Spectral gap of a quantum graph with twelve vertices and 18 wires

The wires are AB, AE, AJ, BC, BF, BG, CD, CH, DE, DG, EF, FG, FH, FI, GJ, HI, IK, JL of length 1. The Hamiltonian is −d²/dx², with ψ continuous and outgoing slopes that add up to zero at each vertex, so λ₁ = 0. Bound the gap λ₂. Which wire's length matters most?

Bounds are rounded outwards (lower ones down, upper ones up). Percentages and ratios come from the printed bounds.

Cutting IK or JL disconnects the graph, so rearrangement compares it only with an interval of the same length 18 (Nicaise): λ₂ ≥ π²/324 ≥ 0.0304.

From above, take ψ linear on each wire, with A = −4, B = −1, C = 1, D = −1, E = −1, F = 2, G = −2, H = 4, I = 7, J = −6, K = 9, L = −8.

wire | ℓ | ∫ψ′² | ∫ψ | ∫ψ²
AB | 1 | 9 | −5/2 | 7
AE | 1 | 9 | −5/2 | 7
AJ | 1 | 4 | −5 | 76/3
BC | 1 | 4 | 0 | 1/3
BF | 1 | 9 | 1/2 | 1
BG | 1 | 1 | −3/2 | 7/3
CD | 1 | 4 | 0 | 1/3
CH | 1 | 9 | 5/2 | 7
DE | 1 | 0 | −1 | 1
DG | 1 | 1 | −3/2 | 7/3
EF | 1 | 9 | 1/2 | 1
FG | 1 | 16 | 0 | 4/3
FH | 1 | 4 | 3 | 28/3
FI | 1 | 25 | 9/2 | 67/3
GJ | 1 | 16 | −4 | 52/3
HI | 1 | 9 | 11/2 | 31
IK | 1 | 4 | 8 | 193/3
JL | 1 | 4 | −7 | 148/3
all | 18 | 137 | −1/2 | 749/3

With its mean removed, λ₂ ≤ 137/(749/3 − (−1/2)²/18) = 9864/17975 ≤ 0.5488.

On all such functions, ∫ψ′² − 0.54∫ψ² has the diagonal (2.46, 3.28, 2.46, 2.46, 2.46, 4.1, 3.28, 2.46, 2.46, 2.46, 0.82, 0.82) and the off-diagonals −1.09 for ℓ = 1. Of its pivots 2.46, 2.80, 2.04, 1.88, 1.12, 1.65, −5.18, 3.71, 2.52, 2.21, 0.233, 0.014, one is negative, so these functions' gap exceeds 0.54. The rest of a general ψ vanishes at the vertices, adds its energy without a cross term, and costs at least π². By Cauchy–Schwarz, 1/λ₂ ≤ 1/0.54 + 1/π², so λ₂ ≥ 0.5119. Dividing the wires into equal elements, the same two arguments give:

length | nodes | lower | upper | width/upper | time
1 | 12 | 0.515 | 0.544 | 5.3% | 1 ms
1/2 | 30 | 0.5195 | 0.5265 | 1.3% | 2 ms
1/4 | 66 | 0.5204 | 0.5222 | 0.34% | 4 ms
1/8 | 138 | 0.52070 | 0.52114 | 0.084% | 10 ms

On a wire of length ℓ, a solution of energy k² is fixed by its end values, which allows an exact count. The number of levels below k² is Σ⌊kℓ/π⌋ plus the number of negative Gaussian pivots of the vertex matrix with diagonal Σ cot kℓ and off-diagonals −1/sin kℓ.

Here every kℓ is below π, so only the pivots count.

k | pivots, A to L | count
0.72164 | 3.41, 3.87, 2.82, 2.60, 1.54, 2.24, −7.58, 5.10, 3.48, 3.05, 0.316, 7.1×10⁻⁵ | 1
0.72165 | 3.41, 3.87, 2.82, 2.60, 1.54, 2.24, −7.59, 5.10, 3.48, 3.05, 0.316, −1.1×10⁻⁵ | 2

The count alone gives 0.520764 ≤ λ₂ ≤ 0.520779, and its lower bound is 17 times the first one.

Shortening a wire cannot lower λ₂. Here each in turn loses a length of 1/2.

wire | trial ψ at its vertices | new λ₂ ≥ | new λ₂ ≤ | change of midpoint
FI | 2, 7 | 0.59281 | 0.59283 | +14%
FG | 2, −2 | 0.56013 | 0.56014 | +7.6%
GJ | −2, −6 | 0.57121 | 0.57122 | +9.7%
AB | −4, −1 | 0.54325 | 0.54326 | +4.3%
AE | −4, −1 | 0.54036 | 0.54037 | +3.8%
BF | −1, 2 | 0.54022 | 0.54023 | +3.7%
CH | 1, 4 | 0.55221 | 0.55222 | +6.0%
EF | −1, 2 | 0.54284 | 0.54285 | +4.2%
HI | 4, 7 | 0.56712 | 0.56713 | +8.9%
AJ | −4, −6 | 0.55814 | 0.55815 | +7.2%
BC | −1, 1 | 0.52993 | 0.52994 | +1.8%
CD | 1, −1 | 0.53010 | 0.53011 | +1.8%
FH | 2, 4 | 0.54524 | 0.54525 | +4.7%
IK | 7, 9 | 0.58495 | 0.58496 | +12%
JL | −6, −8 | 0.56992 | 0.56993 | +9.4%
BG | −1, −2 | 0.52609 | 0.52610 | +1.0%
DG | −1, −2 | 0.52583 | 0.52584 | +0.97%
DE | −1, −1 | 0.52201 | 0.52202 | +0.24%

Among these, the largest rise is 14%, for FI.